Glauber dynamics of the Ising model with mixed couplings on the anisotropic honeycomb lattice

Every site of the anisotropic honeycomb lattice (each site has 2 zigzag bonds and 1 vertical bond) has a spin + or −. A configuration's weight has a factor 3/5 per zigzag bond with equal spins and 5/4 per vertical bond with equal spins. At rate 1 each site is redrawn given the rest. Bound the generator's least nonzero decay rate Δ, for all large periodic systems whose sides are multiples of 6 cells.

All bounds and ranges are rounded outwards (lower limits down, upper ones up). The percentage width comes from the printed bounds.

Dobrushin's bound. A one-site difference between two coupled copies heals at rate 1. It spreads to a neighbour no faster than its influence, the total variation by which it changes that neighbour's law. So Δ ≥ 1 − Σ influence. Throughout, outside neighbours are treated as independent, even if shared or adjacent, which only adds cases. A site's law, as one neighbour (the partner) changes, with one row for each value of its odds:
other neighbours | odds +:− without the partner | P(+) if the partner is +, − | influence
zigzag bond:
zigzag +, vertical + | 3:4 | 9/29, 5/9 | 64/261
zigzag +, vertical − | 12:25 | 36/161, 4/9 | 320/1449
zigzag −, vertical + | 25:12 | 5/9, 125/161 | 320/1449
zigzag −, vertical − | 4:3 | 4/9, 20/29 | 64/261
vertical bond:
zigzag ++ | 9:25 | 9/29, 36/161 | 405/4669
zigzag +− | 1:1 | 5/9, 4/9 | 1/9
zigzag −− | 25:9 | 125/161, 20/29 | 405/4669
Here 1 − (2·64/261 + 1·1/9) gives Δ ≥ 104/261.

Pairs. Minus the generator is a sum H of projectors hₓ = 1 − (conditional average over site x), which commute unless adjacent, so H² ≥ H + Σ{h,h′} over bonds. Also {h,h′} ≥ −c(h + h′), with c the two sites' maximal correlation given the rest. The largest distinct values:
bond | their odds without each other | joint weights | c²
zigzag | 3:4, 3:4 | [[9,20], [20,16]] | 256²/(29·36·29·36) = 4096/68121
vertical | 1:1, 1:1 | [[5,4], [4,5]] | 9²/(9·9·9·9) = 1/81
So the largest c on each bond equals the largest influence, and this gains nothing on Dobrushin.

The coefficient of h may depend on the other sites, which h leaves alone. An exact check shows {h,h′} + ah + a′h′ ≥ 0 with these a, listed by the site's odds without its partner, for partner +, −:
zigzag bond: 3:4 → 0.25, 0.25; 12:25 → 0.24, 0.22; 25:12 → 0.22, 0.24; 4:3 → 0.25, 0.25
vertical bond: 9:25 → 0.09, 0.11; 25:9 → 0.11, 0.09; 1:1 → 0.12, 0.12
Over its bonds, a site's a add up to 2·0.25 + 0.09 = 0.59 amid zigzag ++, vertical +; 2·0.24 + 0.11 = 0.59 amid zigzag ++, vertical −; 0.25 + 0.22 + 0.12 = 0.59 amid zigzag +−, vertical +; 0.22 + 0.25 + 0.12 = 0.59 amid zigzag +−, vertical −; 2·0.24 + 0.11 = 0.59 amid zigzag −−, vertical +; 2·0.25 + 0.09 = 0.59 amid zigzag −−, vertical −. The largest possible sum is 0.59, so Δ ≥ 0.41.

Clusters. A semidefinite program shares the products in H² among the bonds and the connected sets of k sites, so that each set's Σb{h,h′} + Σah is ≥ 0 for every boundary. Then Δ ≥ 1 − Σa, summed over the sets that contain a site.
k | shapes | boundary cases | Δ ≥ (each a constant) | Δ ≥ (each a depends on the neighbours) | unknowns in the latter | seconds
2 | 2 | 16 | 0.398 | 0.4282 | 14 | 0.02
3 | 2 | 60 | 0.416 | 0.4329 | 55 | 0.06
4 | 5 | 187 | 0.4288 | 0.4344 | 132 | 0.8
5 | 8 | 698 | 0.4313 | 0.4350 | 345 | 25
Without the positive products of non-neighbours, k = 5 gives 0.4336.

Upper bound. Δ ≤ ⟨H²⟩/⟨H⟩ for any test function. Take Σεₓuₓ, with u = 1, −1 on +, − and ε changing sign across zigzag bonds only. With dₓ = hₓuₓ, the ratio is 1 + 2Σ_bonds Re(ε*ε′)⟨dd′⟩/Σ_sites |ε|²⟨d²⟩. Each average lies between its extremes over all boundary conditions of a surrounding patch:
patch | ⟨d²⟩ | ⟨dd′⟩ zigzag | ⟨dd′⟩ vertical | Δ ≤
6 sites (0.01 s) | 0.856 to 0.883 | 0.197 to 0.207 | −0.0884 to −0.0825 | 0.461
10 sites (0.01 s) | 0.868 to 0.875 | 0.2 to 0.205 | −0.0866 to −0.0845 | 0.447
14 sites (0.02 s) | 0.871 to 0.874 | 0.2024 to 0.2034 | −0.086 to −0.0852 | 0.4394
20 sites (0.3 s) | 0.8719 to 0.8725 | 0.2028 to 0.2031 | −0.0857 to −0.0855 | 0.4372
Per cell, the last is 1 + (−4·0.2028 − 2·0.0855)/(2·0.8725). So 0.4350 ≤ Δ ≤ 0.4372, a width of 0.50% of the upper bound.